Density-matrix bounds for sulfur dichloride (SCl₂) as the S–Cl1 bond stretches, (4e, 4o)

The model geometry is C2v, with these bond lengths in Å: each S–Cl 2.04. Angle: Cl1–S–Cl2 104°. From there S–Cl1 is set to r = 1.7, 2.04, 2.4, 3, 3.5 and 4.1 Å, the pieces moving rigidly. At each point H is the Coulomb Hamiltonian of 4 electrons in the 4 natural orbitals of a ¹A′ CASSCF/cc-pVDZ solution, with 23 inner orbitals (17 a′, 6 a″) kept full. This finite model is defined by its integrals in double precision, and its lower bounds say nothing about the continuum.

Orbitals at 2.04 Å (Cs labels; main atomic weights):
1 (a′): σ(S–Cl); Cl 3p 65%, S 3p 33%
2 (a′): σ(S–Cl); Cl 3p 54%, S 3p 43%
3 (a′): σ*(S–Cl); Cl 3p 43%, S 3p 41%
4 (a′): σ*(S–Cl); S 3p 52%, Cl 3p 36%

E(r) is H's lowest singlet eigenvalue, in millihartree (mEh) from −1316.505 hartree. The correlation energy will mean its depth below the restricted Hartree–Fock solution of H that is reached from Φ, the closed-shell determinant of these orbitals with most weight in that state. How do the lower bounds hold up along this path, and do MP2 or coupled cluster fall below them?

Energy bounds are rounded outwards (lower ones down, upper ones up), and MP2, CCSD and CCSD(T) energies towards E. The bounds' gaps, and the percentages that follow, come from the printed numbers, and are rounded up where marked ≤.

⟨H⟩ is linear in the one- and two-electron density matrices (the moments), so its minimum under conditions that every state obeys is a lower bound, here certified in interval arithmetic. The minimizing moments are called the optimum. With annihilators a, occupations n = a†a and their total N, ⟨B†B⟩ ≥ 0 for any linear combination B of monomials aa (D), a†a† (Q) or a†a (G). For aaa (T1) or a†aa (T2), the three-electron terms cancel in ⟨B†B + BB†⟩ ≥ 0. The moments are spin-invariant, and obey the sum rules ⟨X(N − 4)⟩ = ⟨XS_z⟩ = 0 for X = 1 or a†a.

Full CI gives the trial state Ψ (¹A′), which is numerically exact, so the gaps below are the lower bounds' own slack.
r | natural occupations | weight of Φ | correlation energy | E ≤
1.7 Å | 1.99 1.97 0.03 0.01 | 0.98 | 26.4 | 44.894
2.04 Å | 1.96 1.96 0.04 0.03 | 0.96 | 36.4 | −36.131
2.4 Å | 1.96 1.88 0.12 0.04 | 0.92 | 53.2 | −23.425
3 Å | 1.96 1.57 0.43 0.04 | 0.77 | 98.2 | 10.060
3.5 Å | 1.96 1.29 0.71 0.04 | 0.63 | 140 | 20.167
4.1 Å | 1.96 1.11 0.89 0.04 | 0.54 | 177 | 22.690

Lower bounds, with each gap as a share of the correlation energy:
r | DQ | DQG | DQG+T1 | DQG+T1+T2
1.7 Å | 19.6 (96%) | 44.548 (1.3%) | 44.873 (0.080%) | 44.893 (≤ 0.0038%)
2.04 Å | −75.5 (108%) | −36.889 (2.1%) | −36.199 (0.19%) | −36.137 (0.016%)
2.4 Å | −67.8 (83%) | −24.593 (2.2%) | −23.531 (0.20%) | −23.443 (0.034%)
3 Å | −35.2 (46%) | 8.748 (1.3%) | 9.959 (0.10%) | 10.044 (0.016%)
3.5 Å | −28.8 (35%) | 19.163 (0.72%) | 20.098 (0.049%) | 20.162 (0.0036%)
4.1 Å | −30.7 (30%) | 22.099 (0.33%) | 22.655 (0.020%) | 22.689 (≤ 0.00057%)
mean seconds | 0.01 | 0.02 | 0.03 | 0.08

Next is the DQG optimum, uncertified. An eigenvalue is the least value of a condition's mean square over B with coefficients of norm 1 (– if above −10⁻⁵).
r | DQG gap | largest difference from Ψ's occupations | T1 eigenvalue | T2 eigenvalue | gap closed by T1
1.7 Å | 0.346 | 0.0004 | −0.00066 | −0.0011 | 94%
2.04 Å | 0.758 | 0.0030 | −0.0020 | −0.0035 | 91%
2.4 Å | 1.168 | 0.0021 | −0.0040 | −0.0068 | 91%
3 Å | 1.312 | 0.0028 | −0.0065 | −0.011 | 92%
3.5 Å | 1.004 | 0.010 | −0.0068 | −0.011 | 93%
4.1 Å | 0.591 | 0.016 | −0.0069 | −0.012 | 94%

At 2.04 Å, Ψ has the leading weights |2200⟩ 0.964, |1111⟩ 0.016, |2020⟩ 0.0090 (digits are occupations of that point's natural orbitals, in order). The DQG optimum violates T1, for example on orbitals 1 [σ(S–Cl)] and 3, 4 [σ*(S–Cl)]. Take B₁ = a₃↓a₃↑a₁↑ and B₂ = a₄↓a₄↑a₁↑ (braces are anticommutators).
rounded mean of | Ψ | DQG
{B₁†, B₁} = n₁↑n₃↑n₃↓ + (1−n₁↑)(1−n₃↑)(1−n₃↓) = 1 − n₁↑ − n₃↑ − n₃↓ + n₁↑n₃↑ + n₁↑n₃↓ + n₃↑n₃↓ | 0.0147 | 0.0181
{B₂†, B₂} = n₁↑n₄↑n₄↓ + (1−n₁↑)(1−n₄↑)(1−n₄↓) | 0.0049 | 0.0034
{B₁†, B₂} = [n₁↑ + (1−n₁↑)]a†₃↑a†₃↓a₄↓a₄↑ = a†₃↑a†₃↓a₄↓a₄↑ | 0.0081 | 0.0095
In the last column the cross term's size exceeds the Cauchy–Schwarz limit √(0.0181×0.0034) = 0.0078. For B = B₁ − 2B₂, ⟨B†B + BB†⟩ = 0.0181 + 4×0.0034 − 4×0.0095 = −0.0063, against 0.0019 in Ψ. Alone, this 2×2 block gives E ≥ −36.813, closing 10% of the gap.

At 3 Å, where the DQG gap is largest in mEh, Ψ has the leading weights |2200⟩ 0.768, |2020⟩ 0.211, |0202⟩ 0.015. The DQG optimum violates T1, for example on orbitals 1 [σ(S–Cl2)], 2 [σ(S–Cl1)], 3 [σ*(S–Cl1)] and 4 [σ*(S–Cl2)]. Take B₁ = a₄↓a₄↑a₂↑ and B₂ = a₄↑a₃↓a₁↑.
rounded mean of | Ψ | DQG
{B₁†, B₁} = n₂↑n₄↑n₄↓ + (1−n₂↑)(1−n₄↑)(1−n₄↓) = 1 − n₂↑ − n₄↑ − n₄↓ + n₂↑n₄↑ + n₂↑n₄↓ + n₄↑n₄↓ | 0.2255 | 0.2233
{B₂†, B₂} = n₁↑n₃↓n₄↑ + (1−n₁↑)(1−n₃↓)(1−n₄↑) | 0.0010 | 0.0000
{B₁†, B₂} = −[n₄↑ + (1−n₄↑)]a†₂↑a†₄↓a₃↓a₁↑ = −a†₂↑a†₄↓a₃↓a₁↑ | 0.0127 | 0.0222
In the last column B₂ has a mean square of about zero, which by Cauchy–Schwarz leaves no room for such a cross term. For B = B₁ − 7B₂, ⟨B†B + BB†⟩ = 0.2233 + 49×0.0000 − 14×0.0222 = −0.0875, against 0.0967 in Ψ. Alone, this 2×2 block gives E ≥ 9.096, closing 27% of the gap.

At 4.1 Å, Ψ has the leading weights |2200⟩ 0.543, |2020⟩ 0.436, |0202⟩ 0.010. The DQG optimum violates T1, for example on orbitals 1 [σ(S–Cl2)], 2 [σ(S–Cl1)], 3 [σ*(S–Cl1)] and 4 [σ*(S–Cl2)]. Take B₁ = a₄↓a₄↑a₂↑ and B₂ = a₄↑a₃↓a₁↑.
rounded mean of | Ψ | DQG
{B₁†, B₁} = n₂↑n₄↑n₄↓ + (1−n₂↑)(1−n₄↑)(1−n₄↓) = 1 − n₂↑ − n₄↑ − n₄↓ + n₂↑n₄↑ + n₂↑n₄↓ + n₄↑n₄↓ | 0.4468 | 0.4453
{B₂†, B₂} = n₁↑n₃↓n₄↑ + (1−n₁↑)(1−n₃↓)(1−n₄↑) | 0.0012 | 0.0000
{B₁†, B₂} = −[n₄↑ + (1−n₄↑)]a†₂↑a†₄↓a₃↓a₁↑ = −a†₂↑a†₄↓a₃↓a₁↑ | 0.0185 | 0.0275
In the last column B₂ has a mean square of about zero, which by Cauchy–Schwarz leaves no room for such a cross term. For B = B₁ − 10B₂, ⟨B†B + BB†⟩ = 0.4453 + 100×0.0000 − 20×0.0275 = −0.1047, against 0.1968 in Ψ. Alone, this 2×2 block gives E ≥ 22.232, closing 23% of the gap.

MP2, CCSD (iterated from the CISD amplitudes) and CCSD(T) are floating-point values for the same H, on the restricted Hartree–Fock solution that Φ relaxes to. A value below a lower bound is marked with the first rung that shows it. Unmarked values lie above E.
r | HOMO–LUMO gap (hartree) | MP2 | CCSD | CCSD(T)
1.7 Å | 0.78 | 53.5 | 44.921 | 44.905
2.04 Å | 0.74 | −23.2 | −36.071 | −36.107
2.4 Å | 0.49 | −1.8 | −23.325 | −23.390
3 Å | 0.29 | 55.2 | 10.196 | 9.992 < DQG+T1+T2
3.5 Å | 0.21 | 81.0 | 20.240 | 19.81 < DQG+T1
4.1 Å | 0.15 | 82.2 | 22.649 < DQG+T1 | 21.93 < DQG
CCSD(T) is below this H's exact energy at 3 Å, 3.5 Å and 4.1 Å, at 4.1 Å by at least 22.689 − 21.93 = 0.759 mEh (0.43% of the correlation energy). CCSD is below this H's exact energy at 4.1 Å, by at least 22.689 − 22.649 = 0.04 mEh (0.023% of the correlation energy).

One point's lower bound and another's upper bound enclose E(4.1 Å) − E(2.04 Å), which the trial energies put at 58.821.
conditions | at least | at most | width over that
DQG | 22.099 − (−36.131) = 58.23 | 22.690 − (−36.889) = 59.579 | 2.3%
DQG+T1 | 22.655 − (−36.131) = 58.786 | 22.690 − (−36.199) = 58.889 | 0.18%
DQG+T1+T2 | 22.689 − (−36.131) = 58.82 | 22.690 − (−36.137) = 58.827 | 0.012%
DQG proves that 2.04 Å is the lowest of these points in this orbital space, whereas DQ cannot rule out 2.4 Å.